A sum of squares for a cluster–Ising model on an infinite chain with bonds up to third neighbours

Each site has a spin ½ with Pauli matrices X, Y, Z, and a string is a product of these. H is the sum of h over all shifts of the site numbers. Enclose the ground-state energy per site, e₀, for
  (a) h = −Z₁Z₂Z₃X₄Z₅Z₆Z₇ − 2X₁X₂ − X₁X₃ + X₁X₄
  (b) h = −3Z₁Z₂Z₃X₄Z₅Z₆Z₇ + 4X₁X₂ + X₁X₃ + 3X₁X₄
  (c) h = −Z₁Z₂Z₃X₄Z₅Z₆Z₇ + 3Z₁Z₂ + 3Z₁Z₃ + 3Z₁Z₄

Bounds are rounded outwards (lower ones down, upper ones up). Unless stated otherwise, percentages come from the rounded numbers as printed.

(a) Giving each term its own lowest eigenvalue, e₀ ≥ −5. The aim is to write the energy as a constant plus squares A†A, whose means cannot be negative. H is unchanged by shifts. Average the ground state over them, and write ≃ between operators that then have equal means. In A†A, two strings with real coefficients leave a cross term only if they commute, and a relative factor i reverses that. Take
  A₁ = 6 − 3Z₁Z₂Z₃X₄Z₅Z₆Z₇ − X₂X₄ − 2X₃X₄ − 2X₄X₅
    A₁² = 54 − 36Z₁Z₂Z₃X₄Z₅Z₆Z₇ − 12X₂X₄ − 24X₃X₄ − 24X₄X₅ + 4X₂X₃ + 4X₂X₅ + 8X₃X₅ ≃ 54 − 36Z₁Z₂Z₃X₄Z₅Z₆Z₇ − 4X₁X₃ − 44X₁X₂ + 4X₁X₄
  A₂ = 1 − X₁X₂ + X₁X₄ − X₂X₄
    A₂² = 4 − 4X₁X₂ + 4X₁X₄ − 4X₂X₄ ≃ 4 − 4X₁X₂ + 4X₁X₄ − 4X₁X₃
Let W = A₁² + 9A₂², and compare it with the energy term by term:
operator | coefficient in W | in 40h
Z₁Z₂Z₃X₄Z₅Z₆Z₇ | −36 | −40
X₁X₂ | −44 + 9·(−4) = −80 | −80
X₁X₃ | −4 + 9·(−4) = −40 | −40
X₁X₄ | 4 + 9·4 = 40 | 40
1 | 54 + 9·4 = 90 | 0
So 40h ≃ W − 90 − 4Z₁Z₂Z₃X₄Z₅Z₆Z₇. As ⟨W⟩ ≥ 0 and no string's mean exceeds 1 in size, e₀ ≥ (−90 − 4)/40 = −2.35.

For an upper bound, take the uniform mixture with X₁X₂ = X₂X₃ = 1, repeated every two sites. Only products of the fixed strings have nonzero means, so ⟨Z₁Z₂Z₃X₄Z₅Z₆Z₇⟩ = ⟨Z₂Z₃Z₄X₅Z₆Z₇Z₈⟩ = 0, ⟨X₁X₃⟩ = ⟨X₁X₄⟩ = ⟨X₂X₄⟩ = ⟨X₂X₅⟩ = 1. The terms of h and of its shift by 1 give e₀ ≤ [−2 − 1 + 1 − 2 − 1 + 1]/2 = −2.

Hence −2.35 ≤ e₀ ≤ −2, a gap of 18% of the trial energy's depth below the spectrum's mean (at 0). A ring of 12 sites gives −2.101 (uncertified). Of the unrounded lower bound's slack in that ring, in shares rounded to add up, the squares in turn hold 53%, 16%, and the leftover terms 31%.

(b) Term by term, e₀ ≥ −11. Average as before. Take
  A₁ = 8 − 3Z₁Z₂Z₃X₄Z₅Z₆Z₇ + 3X₁X₄ + 4X₃X₄
    A₁² = 98 − 48Z₁Z₂Z₃X₄Z₅Z₆Z₇ + 48X₁X₄ + 64X₃X₄ + 24X₁X₃ ≃ 98 − 48Z₁Z₂Z₃X₄Z₅Z₆Z₇ + 48X₁X₄ + 64X₁X₂ + 24X₁X₃
Let W = A₁²:
operator | in W | in 16h
Z₁Z₂Z₃X₄Z₅Z₆Z₇ | −48 | −48
X₁X₂ | 64 | 64
X₁X₃ | 24 | 16
X₁X₄ | 48 | 48
1 | 98 | 0
So 16h ≃ W − 98 − 8X₁X₃. Thus e₀ ≥ (−98 − 8)/16 = −53/8 = −6.625.

For an upper bound, take the uniform mixture with X₁X₂ = X₂X₃ = −1, repeated every two sites. Then ⟨Z₁Z₂Z₃X₄Z₅Z₆Z₇⟩ = ⟨Z₂Z₃Z₄X₅Z₆Z₇Z₈⟩ = 0, ⟨X₁X₃⟩ = ⟨X₂X₄⟩ = 1, ⟨X₁X₄⟩ = ⟨X₂X₅⟩ = −1. The terms of h and of its shift by 1 give e₀ ≤ [4·(−1) + 1 + 3·(−1) + 4·(−1) + 1 + 3·(−1)]/2 = −6.

Hence −6.625 ≤ e₀ ≤ −6, a gap of 10% of the trial energy's depth below the spectrum's mean (at 0). A ring of 12 sites gives −6.137.

(c) Term by term, e₀ ≥ −10. Average as before. Take
  A₁ = 5 + 5Z₁Z₂ + 5Z₁Z₄ + 5Z₂Z₄ − iZ₁Z₃Y₄Z₅Z₆Z₇ − iZ₂Z₃Y₄Z₅Z₆Z₇
    A₁†A₁ = 102 + 102Z₁Z₂ + 100Z₁Z₄ + 100Z₂Z₄ − 20Z₃X₄Z₅Z₆Z₇ − 20Z₁Z₂Z₃X₄Z₅Z₆Z₇ ≃ 102 + 102Z₁Z₂ + 100Z₁Z₄ + 100Z₁Z₃ − 20Z₁X₂Z₃Z₄Z₅ − 20Z₁Z₂Z₃X₄Z₅Z₆Z₇
  A₂ = 10 − 5Z₁Z₂Z₃X₄Z₅Z₆Z₇ + Z₂Z₄ + 3Z₃Z₄ + 3Z₄Z₅ + 4Z₄Z₆ + 6Z₄Z₇ − 2Z₄Z₈ + 4Z₃X₄Z₅Z₆Z₇
    A₂² = 216 − 100Z₁Z₂Z₃X₄Z₅Z₆Z₇ + 20Z₂Z₄ + 60Z₃Z₄ + 60Z₄Z₅ + 80Z₄Z₆ + 120Z₄Z₇ − 40Z₄Z₈ + 80Z₃X₄Z₅Z₆Z₇ − 40Z₁Z₂ + 6Z₂Z₃ + 6Z₂Z₅ + 8Z₂Z₆ + 12Z₂Z₇ − 4Z₂Z₈ + 18Z₃Z₅ + 24Z₃Z₆ + 36Z₃Z₇ − 12Z₃Z₈ + 24Z₅Z₆ + 36Z₅Z₇ − 12Z₅Z₈ + 48Z₆Z₇ − 16Z₆Z₈ − 24Z₇Z₈ ≃ 216 − 100Z₁Z₂Z₃X₄Z₅Z₆Z₇ + 138Z₁Z₃ + 134Z₁Z₂ + 138Z₁Z₄ + 4Z₁Z₅ + 80Z₁X₂Z₃Z₄Z₅ − 4Z₁Z₇
Let W = 4A₁†A₁ + A₂²:
operator | in W | in 180h
Z₁Z₂Z₃X₄Z₅Z₆Z₇ | 4·(−20) − 100 = −180 | −180
Z₁Z₂ | 4·102 + 134 = 542 | 540
Z₁Z₃ | 4·100 + 138 = 538 | 540
Z₁Z₄ | 4·100 + 138 = 538 | 540
Z₁X₂Z₃Z₄Z₅ | 4·(−20) + 80 = 0 | 0
Z₁Z₅ | 4 | 0
Z₁Z₇ | −4 | 0
1 | 4·102 + 216 = 624 | 0
So 180h ≃ W − 624 − 2Z₁Z₂ + 2Z₁Z₃ + 2Z₁Z₄ − 4Z₁Z₅ + 4Z₁Z₇. Thus e₀ ≥ (−624 − 2 − 2 − 2 − 4 − 4)/180 = −319/90 ≥ −3.5445.

For an upper bound, take the uniform mixture with Z₁Z₂ = Z₂Z₃ = −1, repeated every two sites. Then ⟨Z₁Z₂Z₃X₄Z₅Z₆Z₇⟩ = ⟨Z₂Z₃Z₄X₅Z₆Z₇Z₈⟩ = 0, ⟨Z₁Z₃⟩ = ⟨Z₂Z₄⟩ = 1, ⟨Z₁Z₄⟩ = ⟨Z₂Z₅⟩ = −1. The terms of h and of its shift by 1 give e₀ ≤ [3·(−1) + 3 + 3·(−1) + 3·(−1) + 3 + 3·(−1)]/2 = −3.

Hence −3.5445 ≤ e₀ ≤ −3, a gap of 18% of the trial energy's depth below the spectrum's mean (at 0). A ring of 12 sites gives −3.088. The squares hold 8%, 73%, and the leftover terms 19%.